Temple and Schur bounds for Cu₄Mn as a 5-site fragment of the honeycomb lattice

Sites 1, 2, 3, 4 are Cu²⁺ (s = 1/2); site 5 is Mn²⁺ (s = 5/2). H = Σ J Sᵢ·Sⱼ over 4 bonds (model values, cm⁻¹):
J = 40 on 2–4, 3–4
J = 30 on 3–5
J = 11 on 1–3
Bound E(S), the lowest energy of total spin S, and find the ground state's spin.

Bounds are rounded outwards (lower ones down, upper ones up), and the squared elements w and the terms of Schur's sum are rounded up. Errors and differences come from the printed numbers.

With S(…) summing spins, H is H₀ = 30 S₃·S₅ + 40 S₂·S₄ plus V = 11 S₁·S₃ + 40 S₃·S₄. If S(3,5), S(1,3,5) and S(2,4) have spins a, b and c, H₀ has Kambe's levels ε = 15 a(a+1) + 20 c(c+1) − 172.5. Piece by piece,
  11 S₃·S(1,4) ≥ −11×(1/2)×(1 + 1) = −11
  29 S₃·S₄ ≥ −29×(1/2)×(1/2 + 1) = −21.75
Pairs in several pieces get their full J: 29 + 11 = 40 on 3–4. So V ≥ −11 − 21.75 = −32.75.

By Weyl, a sector's nth level is at least its nth ε − 32.75; ρ is this bound for n = 2. Its first Kambe state has ⟨H⟩ = η ≥ E, where each bond of V adds J × projection factors × the dot product of the groups it joins. V's squared elements w to other states follow from 6j symbols, and only nonzero ones are listed. Temple gives E ≥ η − Σw/(ρ − η) if η < ρ. The Schur complement gives E ≥ L if L < ρ and Σ w/(ε − 32.75 − L) ≤ η − L.

S = 5/2, 6 multiplets: (a, b, c) = (2, 5/2, 0) at ε = −82.5, (2, 3/2, 1) at −42.5, (2, 5/2, 1) at −42.5, (3, 5/2, 0) at 7.5, …
  η = −82.5 + 11×(−1/6) + 0 = −253/3, between −84.334 and −84.333, and ρ = −75.25.
  To (2, 3/2, 1) at −42.5: w = 40²×1/360 < 4.445
  To (2, 5/2, 1) at −42.5: w = 40²×7/180 < 62.23
  To (3, 5/2, 0) at 7.5: w = 11²×35/144 < 29.41
  To (3, 5/2, 1) at 47.5: w = 40²×1/144 < 11.12
  To (3, 7/2, 1) at 47.5: w = 40²×5/36 < 222.3
  Temple: E ≥ −84.334 − 329.505/9.083 ≥ −120.62, worse than Weyl's −115.25.
  Schur: L = −91.18 works, as 4.445/15.93 + 62.23/15.93 + 29.41/65.93 + 11.12/105.93 + 222.3/105.93 ≤ 0.28 + 3.907 + 0.447 + 0.105 + 2.099 = 6.838 ≤ 6.846.

S = 3/2, 4 multiplets: (a, b, c) = (2, 3/2, 0) at ε = −82.5, (2, 3/2, 1) at −42.5, (2, 5/2, 1) at −42.5, (3, 5/2, 1) at 47.5.
  η = −82.5 + 11×(−1/6)×(−3/2) + 0 = −79.75, and ρ = −75.25.
  To (2, 3/2, 1) at −42.5: w = 40²×3/80 = 60
  To (2, 5/2, 1) at −42.5: w = 40²×1/240 < 6.667
  To (3, 5/2, 1) at 47.5: w = 40²×7/48 < 233.4
  Temple: E ≥ −79.75 − 300.067/4.5 ≥ −146.44, worse than Weyl's −115.25.
  Schur: L = −87.49 works, as 60/12.24 + 6.667/12.24 + 233.4/102.24 ≤ 4.902 + 0.545 + 2.283 = 7.73 ≤ 7.74.

Diagonalization certifies −88.621 ≤ E(5/2) ≤ −88.620. Errors from that upper end, relative to η − E ≈ −84.333 + 88.62 = 4.287, with Schur and Ritz keeping the lowest Kambe states exactly:
  Weyl: ≥ −115.25 (621%)
  Temple: ≥ −120.62 (746%)
  1 state: ≥ −91.18 (60%), ≤ −84.333 (100%)
  3 states: ≥ −89.30 (16%), ≤ −85.81 (66%)
  4 states: ≥ −89.14 (12%), ≤ −86.15 (58%)
Second-order perturbation theory, −84.333 − 4.445/40 − 62.23/40 − 29.41/90 − 11.12/130 − 222.3/130 ≈ −88.12, is too high by 12% of η − E.

For other spins Weyl gives E(1/2) ≥ −75.25 from (2, 3/2, 1), E(7/2) ≥ −75.25 from (2, 5/2, 1), E(9/2) ≥ 14.75 from (3, 7/2, 1). So S = 5/2 is lowest, by between −87.49 + 88.62 = 1.13 and −79.75 + 88.621 = 8.871 cm⁻¹.